Lower bounds from spin-reflection positivity for a 12-site piece of the square lattice in the Hubbard model

The sites, with one orbital each, lie on a square grid:

 1   2   3   4   5
 6       7   8   9
10  11  12

The 14 nearest-neighbour bonds are 1–2–3–4–5, 7–8–9, 10–11–12, 1–6, 3–7, 4–8, 5–9, 6–10 and 7–12. The Hamiltonian is H = −t Σ hᵢⱼ + U Σ nᵢ↑nᵢ↓, where hᵢⱼ = Σσ (c†ᵢσ cⱼσ + h.c.) hops along a bond. Here t = 1 and U = 12, so energies are in units of t.

E(M) is the lowest energy of this finite lattice model with 12 electrons and Sᶻ = M, that is, with total spin at least M. We certify these energies and the spin gap.

Bounds are rounded outwards (lower ones down, upper ones up), unless marked ≈. Differences and percentages come from the printed numbers, and errors marked < are rounded up.

Sites 1, 3, 5, 8, 10 and 12 form one sublattice, against six in the other, and we start from half the difference, M = 0. Exchange particles and holes for the down spins, with a sign on one sublattice. A state becomes a 924×924 matrix W, indexed by the occupations a of six up electrons and b of six down holes. H acts as L(W) = TW + WT + D∘W, where T is the spinless hopping, ∘ multiplies entries, and D(a, b) = 72 − 12a·b. The cross term is minus a Gram matrix.

Replacing a Hermitian W by |W| can't raise that term and changes no other, so some lowest state has W₀ ⪰ 0 (Lieb). If W ≻ 0 and L(W) ⪰ eW, then E(0) tr(W₀W) = tr(W₀L(W)) ≥ e tr(W₀W). This matrix form of Barta's bound needs only 924×924 factorizations for 853,776 amplitudes. The one-electron levels are ±2.5662, ±1.8364, ±1.4583, ±1.2797, ±0.4673 and ±0.2433. W = 1 has L(W) = 2T, so the lowest six give e ≈ 2×(−7.8512) = −15.7024. The best determinant found gives −2.30147 and a converged Lanczos vector −3.02917. Errors below are measured from the latter, as shares of the correlation energy between the two, 0.72770.

The matrix exp(−βT) is a projected spin-density-wave state, and multiplying its entries by exp(−gD), a Gutzwiller factor, keeps it positive. With tr W² = 1 and δ = 10⁻⁷ added to the diagonal, the largest e and the Rayleigh quotient bracket E(0) (a dash is below −100):

β | g = 0 | g = 0.05 | g = 0.1 | g = 0.2 | g = 0.3
0.07 | [−9.8, −1.6] | [−12.3, −1.0] | [−14, −0.6] | [−16, −0.1] | [−16, 0.0]
0.15 | [−4.5, −2.47] | [−8.8, −1.8] | [−11.7, −1.1] | [−15, −0.3] | [−16, −0.1]
0.2 | [−10.7, −2.41] | [−6.9, −2.23] | [−10.4, −1.5] | [−14, −0.5] | [−16, −0.1]
0.4 | [−63, 0.6] | [−9.2, −2.48] | [−6.3, −2.35] | [−12.4, −0.9] | [−15, −0.3]
0.7 | [–, 7.0] | [−27, −0.8] | [−5.7, −2.68] | [−10.4, −1.4] | [−14, −0.4]
1.5 | [–, 15.7] | [−51, 3.7] | [−17, −1.6] | [−9.5, −1.8] | [−14, −0.6]

The best lower bound here, at β = 0.15 and g = 0, errs by 202%, and the best upper bound, at β = 0.7 and g = 0.1, by 48%. Lanczos vectors grown from W = 1 needn't be positive, so δ is tuned for their lower bounds.

steps | least eigenvalue of W | δ | E(0) ≥ | error | E(0) ≤ | error
4 | 0.004 | 0.01 | −4.97 | 267% | −2.531 | 68%
8 | −0.02 | 0.03 | −7.67 | 638% | −2.847 | 25%
12 | −0.01 | 0.03 | −9.49 | 888% | −2.934 | 13%
16 | −0.005 | 0.03 | −9.38 | 873% | −2.999 | 4.1%
24 | −0.003 | 0.01 | −7.92 | 672% | −3.0262 | 0.41%
32 | −3×10⁻⁵ | 3×10⁻⁴ | −6.28 | 447% | −3.02903 | 0.019%
48 | 10⁻⁵ | 10⁻⁵ | −4.12 | 150% | −3.02917 | <0.002%

After 173 Lanczos steps, W's eigenvalues begin 0.324, 0.322, 0.181, 0.181 and 0.151. With δ = 10⁻¹⁰ it proves −3.02919 ≤ E(0) ≤ −3.02917, in 20 s. Other sectors go the same way.

M | size of W | free electrons | E(M) ≥ | E(M) ≤ | E(M) − E(M − 1)
0 | 924 | −15.7024 | −3.0292 | −3.0291 | –
1 | 792 | −15.2158 | −2.8841 | −2.8840 | [0.1450, 0.1452]
2 | 495 | −14.2812 | −2.5796 | −2.5795 | [0.3044, 0.3046]
3 | 220 | −11.7218 | −2.1218 | −2.1217 | [0.4577, 0.4579]
4 | 66 | −8.8052 | −1.5359 | −1.5357 | [0.5858, 0.5861]
5 | 12 | −5.1324 | −0.8949 | −0.8948 | [0.6408, 0.6411]
6 | 1 | 0.0000 | 0.0000 | 0.0000 | [0.8948, 0.8949]

So the ground state is a singlet, and the lowest state of higher spin is 0.1450 to 0.1452 above it, against 0.4866 for free electrons.